From density inequalities to an energy bound: Bi⁹⁺

The bismuth ion Bi⁹⁺ has 74 electrons and a fixed nucleus, with H = Σᵢ(−½∇ᵢ² − 83/rᵢ) + W (continuum, nonrelativistic, atomic units), where W sums 1/rᵢⱼ over 2701 pairs. A state with density ρ has kinetic energy T ≥ K∫ρ^(5/3) with K = 2.235 (Lieb–Thirring, with Frank, Hundertmark, Jex and Nam's constant), and ⟨W⟩ ≥ D(ρ) − C∫ρ^(4/3) with C = 1.68 (Lieb–Oxford), where D is the Hartree energy. Use them to bound Bi⁹⁺'s lowest energy E.

Bounds are rounded outwards (lower ones down, upper ones up). Gaps and percentages come from the printed numbers.

The Hartree–Fock determinant [Xe] 4f¹⁴ 5d⁶ ⁵D gives E ≤ −20073. It has T = 20074 against K∫ρ^(5/3) = 14912, and a repulsion 362 below its Hartree energy against the allowance C∫ρ^(4/3) = 791 (ρ spherically averaged). So Lieb–Thirring gives away 5162, or 26% of T, and Lieb–Oxford 429.

Without W, Lieb–Thirring gives E ≥ −1.471 × 83² × 74^(1/3) ≥ −42545, where the exact shells give −83²(2/2 + 8/8 + 18/18 + 32/32 + 14/50) ≥ −29485. To keep W, use D(ρ) ≥ ∫Vρ − D(σ), which drops D(ρ − σ) ≥ 0. Here σ is a sum of Gaussians of charges q and radii a, with the potential V = Σq erf(r/a)/r. Then E ≥ 74μ − D(σ) + ∫min[Kρ^(5/3) − Cρ^(4/3) − (83/r − V + μ)ρ], minimized over ρ at each point. With (q, a) = (1.7, 0.0093), (9.7, 0.045), (27.3, 0.15), (34.6, 0.44) and μ = −8.2, E ≥ −30696. That is still 1211 below the bare shells.

Instead, apply Lieb–Thirring only to a share ε of T, just to tame the concave term, and keep the rest exact. As f(ρ) = εKρ^(5/3) − Cρ^(4/3) ≥ −C²ρ/(4εK), that costs about εT + 74C²/(4εK) = 20074ε + 23.4/ε, which suggests ε ≈ 0.034. The full bound is best at ε = 0.033, which leaves 74 electrons in h = −0.4835∇² − 83/r + V − C²/(0.132K), a shift of about 9.57. Then (q, a) = (1.2, 0.01), (5, 0.04), (15.4, 0.11), (33.5, 0.32), (18.9, 0.8) gives D(σ) ≤ 7688.55 (the unrounded sum of self-energies near 57.4, 249, 860, 1399, 178 and cross terms near 164, 189, 142, 32.0, 742, 586, 133, 1720, 407, 829) and, per electron, the lower bounds 1s² −3063.41, 2s² −524.88, 2p⁶ −505.26, 3s² −135.21, 3p⁶ −126.00, 3d¹⁰ −108.84, 4s² −40.37, 4p⁶ −36.40, 4d¹⁰ −29.09, 4f¹⁴ −19.31, 5s² −18.17, 5p⁶ −16.81, 5d⁶ −14.57, so E ≥ −13407.96 − 7688.55 ≥ −21097.

A better line under f is a tangent to its convex envelope g, taken at the local value of σ: f(ρ) ≥ g(σ) + g′(σ)(ρ − σ). For ε = 0.049, g = f above ρ = (C/(2εK))³ = 451, where the determinant has about 20 electrons. Now h = −0.4755∇² − 83/r + V + g′(σ), with (q, a) = (0.15, 0.0053), (1.2, 0.012), (5.2, 0.043), (14.5, 0.11), (33.5, 0.31), (19.4, 0.79). The tables give its terms at a few radii (adding V's parts as rounded), and then its filled levels beside the unscreened ones.

r | σ | V | g′(σ)
0.01 | 80700 | 15 + 91 + 134 + 148 + 122 + 28 = 538 | 244
0.03 | 9480 | 5 + 40 + 117 + 145 + 122 + 28 = 457 | 34.3
0.1 | 1100 | 1 + 12 + 52 + 116 + 118 + 28 = 327 | −3.67
0.3 | 86.4 | 0.5 + 4.0 + 17.3 + 48.3 + 92.6 + 26.4 = 189.1 | −6.44
1 | 1.43 | 0.1 + 1.2 + 5.2 + 14.5 + 33.5 + 18.0 = 72.5 | −6.44
3 | under 0.001 | 0.05 + 0.40 + 1.73 + 4.83 + 11.17 + 6.47 = 24.65 | −6.44

subshell | electrons | −83²/(1.902n²) | determinant's orbital energy | level ≥
1s | 2 | −3622 | −3005 | −2944.91
2s | 2 | −905 | −518 | −510.52
2p | 6 | −905 | −499 | −493.90
3s | 2 | −402 | −131 | −131.06
3p | 6 | −402 | −121 | −122.92
3d | 10 | −402 | −104 | −107.30
4s | 2 | −226 | −34.7 | −37.26
4p | 6 | −226 | −30.5 | −33.54
4d | 10 | −226 | −22.9 | −26.52
4f | 14 | −226 | −12.5 | −16.85
5s | 2 | −145 | −10.3 | −15.16
5p | 6 | −145 | −8.70 | −13.85
5d | 6 | −145 | −6.20 | −11.62

With D(σ) ≤ 7713.09 (the unrounded sum of self-energies near 1.69, 47.9, 251, 763, 1444, 190 and cross terms near 15.5, 20.3, 22.3, 18.3, 4.16, 158, 177, 146, 33.2, 720, 628, 144, 1666, 398, 864) and ∫[σg′(σ) − g(σ)] ≤ 280.14, E ≥ −12906.90 − 7713.09 − 280.14 ≥ −20901. Other shares, with σ refitted, give:

ε | constant shift: E ≥ | tangent: E ≥ | gain
0.01 | −22251 | −22248 | 3
0.02 | −21286 | −21245 | 41
0.1 | −22140 | −21081 | 1059
0.2 | −24761 | −21642 | 3119

Evaluating each step in the determinant splits the gap (uncertified):

step | constant, ε = 0.033 | tangent, ε = 0.049
Lieb–Oxford | 429 | 429
Lieb–Thirring on εT | 170 | 253
replacing f by a line | 409 | 134
D(ρ − σ) | 1 | 1
the rest (orbital relaxation, mesh and rounding) | 15 | 11

The pointwise, constant and tangent bounds miss the determinant by 53%, 5.1% and 4.1% of its energy. In the last, Lieb–Oxford causes 52% of the gap. The bound −20901 closes 91% of the bare shells' gap. Onsager's smearing, which needs no share of T, gives the best bound, E ≥ −20422. The pointwise, constant and tangent bounds took 0.5, 1 and 7 seconds, but the constant one started from the σ of Onsager's bound, which took 6.